The anatomy of a DQG certificate for quartet TaH⁺ at 2.1 Å, (5e, 7o)

The bond is stretched from 1.75 to 2.1 Å. H is the Coulomb Hamiltonian of 5 electrons in the 7 natural orbitals of a ⁴A₂ CASSCF/def2-SVP (core potential on Ta) solution, with 4 inner orbitals (2 a₁, 1 b₁, 1 b₂) kept full. This finite model is defined by its integrals in double precision, and its lower bounds say nothing about the continuum.

Orbitals (C2v labels; main atomic weights):
1 (a₁): σ; H 1s 58%, Ta 5d 21%
2 (a₁): σ on Ta; Ta 5d 52%, Ta 6s 45%
3 (a₁), 4 (a₂): Ta 5dδ
5 (b₁), 6 (b₂): Ta 5dπ
7 (a₁): σ*; H 1s 41%, Ta 6s 32%

The determinant Φ with occupations |2111000⟩ and unpaired spins up lies at −56.5878 hartree. E is H's lowest quartet eigenvalue, in millihartree (mEh) from there, and −E will be called the correlation energy. Which spin and symmetry blocks of the D, Q and G conditions carry the lower bound, and which squares hold its slack?

Energy bounds are rounded outwards (lower ones down, upper ones up). The gaps and percentages that follow come from the printed numbers, except the channels' shares in Φ and Ψ, which are rounded to add up to 100%.

⟨H⟩ is linear in the one- and two-electron density matrices (the moments), so its minimum under conditions that every state obeys is a lower bound, here certified in interval arithmetic. The minimizing moments are called the optimum. With annihilators a, occupations n = a†a and their total N, ⟨B†B⟩ ≥ 0 for any linear combination B of monomials aa (D), a†a† (Q) or a†a (G). For aaa (T1) or a†aa (T2), the three-electron terms cancel in ⟨B†B + BB†⟩ ≥ 0. T2′ is ⟨B†B + CC†⟩ ≥ 0, where C is of type a†aa and B adds single annihilators to it. The moments are averaged over the quartet (Φ's and Ψ's below, too), and obey the sum rules ⟨S²⟩ = 15/4 and ⟨X(N − 5)⟩ = 0 for X = 1 or a†a. So the 5 electrons form 5/2 singlet and 15/2 triplet pairs, and the 9 holes 21/2 and 51/2. The singlet operators are P(p,q) = (a_p↑a_q↓ + a_q↑a_p↓)/√2, P(p,p) = a_p↑a_p↓ and C(p,q) = (a†_p↑a_q↑ + a†_p↓a_q↓)/√2, and the triplets are represented by R(p,q) = a_p↑a_q↑ and M(p,q) = a†_p↑a_q↓. Each condition thus splits into a singlet and a triplet channel, which are matrices with a row for each operator.

Full CI (60 ⁴A₂ functions) gives a state Ψ with the leading weights |2111000⟩ 0.820, |2100110⟩ 0.119, |0111002⟩ 0.037, |1111001⟩ 0.0084, |0100112⟩ 0.0056, |1100111⟩ 0.0033 and occupations 1.896, 0.998, 0.870, 0.870, 0.132, 0.132, 0.102. Another quartet lies only about 4.3 mEh higher, so an optimum may resemble a mixture of states more than Ψ. Ψ proves E ≤ −41.035 and is numerically exact, so a lower bound's gap to that is its own slack. DQG gives E ≥ −55.89 in 0.05 s, a gap of 14.855 mEh, or 36% of the correlation energy.

The multipliers found write H − L = Σ w B†B, with L the bound and w ≥ 0 in mEh, up to the sum rules and the spin average. So in Φ the squares add up to −L = 55.89 mEh. These are the largest, with the leading terms of each normalized B (all such details are uncertified).
block | terms of B that annihilate Φ | its other terms | w | ⟨B†B⟩ in Φ | product
G triplet A₁ | 0.94 M(1,7) + 0.21 M(1,1) + … | −0.22 M(7,1) − 0.06 M(7,2) − 0.04 M(2,2) + … | 324 | 0.053 | 17.2
Q singlet A₁ | 0.76 P†(1,1) − 0.62 P†(1,7) + … | 0.19 P†(7,7) + 0.03 P†(5,5) + 0.03 P†(6,6) | 234 | 0.036 | 8.42
G singlet B₁ | 0.57 C(1,5) + 0.42 C(3,5) + 0.42 C(4,6) + … | 0.30 C(5,3) + 0.30 C(6,4) + 0.06 C(5,1) + … | 64.4 | 0.092 | 5.92
G singlet B₂ | 0.57 C(1,6) − 0.42 C(3,6) + 0.42 C(4,5) + … | 0.30 C(5,4) − 0.30 C(6,3) + 0.06 C(6,1) + … | 64.4 | 0.092 | 5.92
That is 67% of the sum.

In Ψ they add up to the gap, and the bound would be exact if every B annihilated Ψ. These are the largest there.
block | terms of B that annihilate Φ | its other terms | w | ⟨B†B⟩ in Ψ | product
G singlet A₁ | 0.50 C(1,7) + 0.49 C(1,2) + 0.36 C(2,7) + … | −0.33 C(3,3) − 0.33 C(4,4) + 0.27 C(1,1) + 0.16 C(7,2) − 0.13 C(2,2) + … | 78.2 | 0.059 | 4.61
G singlet B₁ | 0.57 C(1,5) + 0.42 C(3,5) + 0.42 C(4,6) + … | 0.30 C(5,3) + 0.30 C(6,4) + 0.06 C(5,1) + … | 64.4 | 0.023 | 1.48
G singlet B₂ | 0.57 C(1,6) − 0.42 C(3,6) + 0.42 C(4,5) + … | 0.30 C(5,4) − 0.30 C(6,3) + 0.06 C(6,1) + … | 64.4 | 0.023 | 1.48
G singlet A₁ | 0.48 C(1,7) − 0.37 C(7,7) + 0.25 C(5,5) + … | −0.41 C(1,1) + 0.34 C(3,3) + 0.34 C(4,4) + 0.17 C(2,2) + 0.12 C(7,1) + … | 278 | 0.0047 | 1.31
That is 60% of the sum.

Each channel's share of those two sums, over all its squares before rounding, and the bound without it:
channel | rows | in Φ | in Ψ | E ≥ without it | factor on the gap
D singlet | 28 | 11% | 11% | −100.0 | ×3.97
D triplet | 21 | 2% | 4% | −56.13 | ×1.02
Q singlet | 28 | 16% | 3% | −57.27 | ×1.09
Q triplet | 21 | < 1% | < 1% | −55.89 | ×1.00
G singlet | 49 | 40% | 75% | −102.4 | ×4.13
G triplet | 49 | 31% | 7% | −58.24 | ×1.16

Without the G singlet, the optimum violates G, for example on orbitals 1 [σ], 2 [σ on Ta] and 7 [σ*]. Take B₁ = a†₂↑a₁↑ and B₂ = a†₂↑a₇↑.
rounded mean of | Ψ | optimum
B₁†B₁ = n₁↑(1−n₂↑) = n₁↑ − n₁↑n₂↑ | 0.475 | 0.404
B₂†B₂ = (1−n₂↑)n₇↑ = n₇↑ − n₂↑n₇↑ | 0.027 | 0.008
B₁†B₂ = (1 − n₂↑)a†₁↑a₇↑ | −0.021 | −0.216
In the last column the cross term's size exceeds the Cauchy–Schwarz limit √(0.404×0.008) = 0.057. For B = B₁ + 2B₂, ⟨B†B⟩ = 0.404 + 4×0.008 − 4×0.216 = −0.428, against 0.499 in Ψ.

Without the D singlet, the optimum violates D, for example on orbital 5 [Ta 5dπ]. For B = a₅↓a₅↑, B†B = n₅↑n₅↓ has the mean 0.001 in Ψ, but −0.123 in that optimum.

Without the G triplet, the optimum violates G, for example on orbital 1 [σ]. For B = a†₁↑a₁↓, B†B = (1−n₁↑)n₁↓ = n₁↓ − n₁↑n₁↓ has the mean 0.008 in Ψ, but −0.006 in that optimum.

Without the Q singlet, the optimum violates Q, for example on orbitals 1 [σ], 2 [σ on Ta] and 7 [σ*]. Take B₁ = a†₇↑a†₇↓, B₂ = a†₂↑a†₂↓ and B₃ = a†₁↑a†₁↓.
rounded mean of | Ψ | optimum
B₁†B₁ = (1−n₇↑)(1−n₇↓) = 1 − n₇↑ − n₇↓ + n₇↑n₇↓ | 0.943 | 0.937
B₂†B₂ = (1−n₂↑)(1−n₂↓) = 1 − n₂↑ − n₂↓ + n₂↑n₂↓ | 0.002 | 0.182
B₃†B₃ = (1−n₁↑)(1−n₁↓) = 1 − n₁↑ − n₁↓ + n₁↑n₁↓ | 0.044 | 0.053
B₁†B₂ = a₇↓a₇↑a†₂↑a†₂↓ = a†₂↑a†₂↓a₇↓a₇↑ | 0.000 | 0.003
B₁†B₃ = a₇↓a₇↑a†₁↑a†₁↓ = a†₁↑a†₁↓a₇↓a₇↑ | −0.201 | −0.217
B₂†B₃ = a₂↓a₂↑a†₁↑a†₁↓ = a†₁↑a†₁↓a₂↓a₂↑ | 0.000 | −0.045
For B = B₁ + B₂ + 4B₃, the last column gives ⟨B†B⟩ = 0.937 + 0.182 + 16×0.053 + 2×0.003 − 8×0.217 − 8×0.045 = −0.123, against 0.041 in Ψ.

Dropping a single symmetry block of G gives these lower bounds, and factors on the gap.
symmetry | rows | singlet | triplet
A₁ | 19 | −97.5 (×3.80) | −58.24 (×1.16)
A₂ | 10 | −62.3 (×1.43) | −55.89 (×1.00)
B₁ | 10 | −64.8 (×1.60) | −55.89 (×1.00)
B₂ | 10 | −64.8 (×1.60) | −55.89 (×1.00)

Adding three-index channels to DQG, one at a time:
added | rows | E ≥ | gap closed | seconds
T1 doublet | 112 | −53.48 | 16% | 0.08
T1 quartet | 35 | −55.80 | 0.6% | 0.06
T2′ doublet | 350 | −42.554 | 90% | 0.4
T2′ quartet | 147 | −53.89 | 13% | 0.1
all four | 644 | −42.522 | 90% | 0.5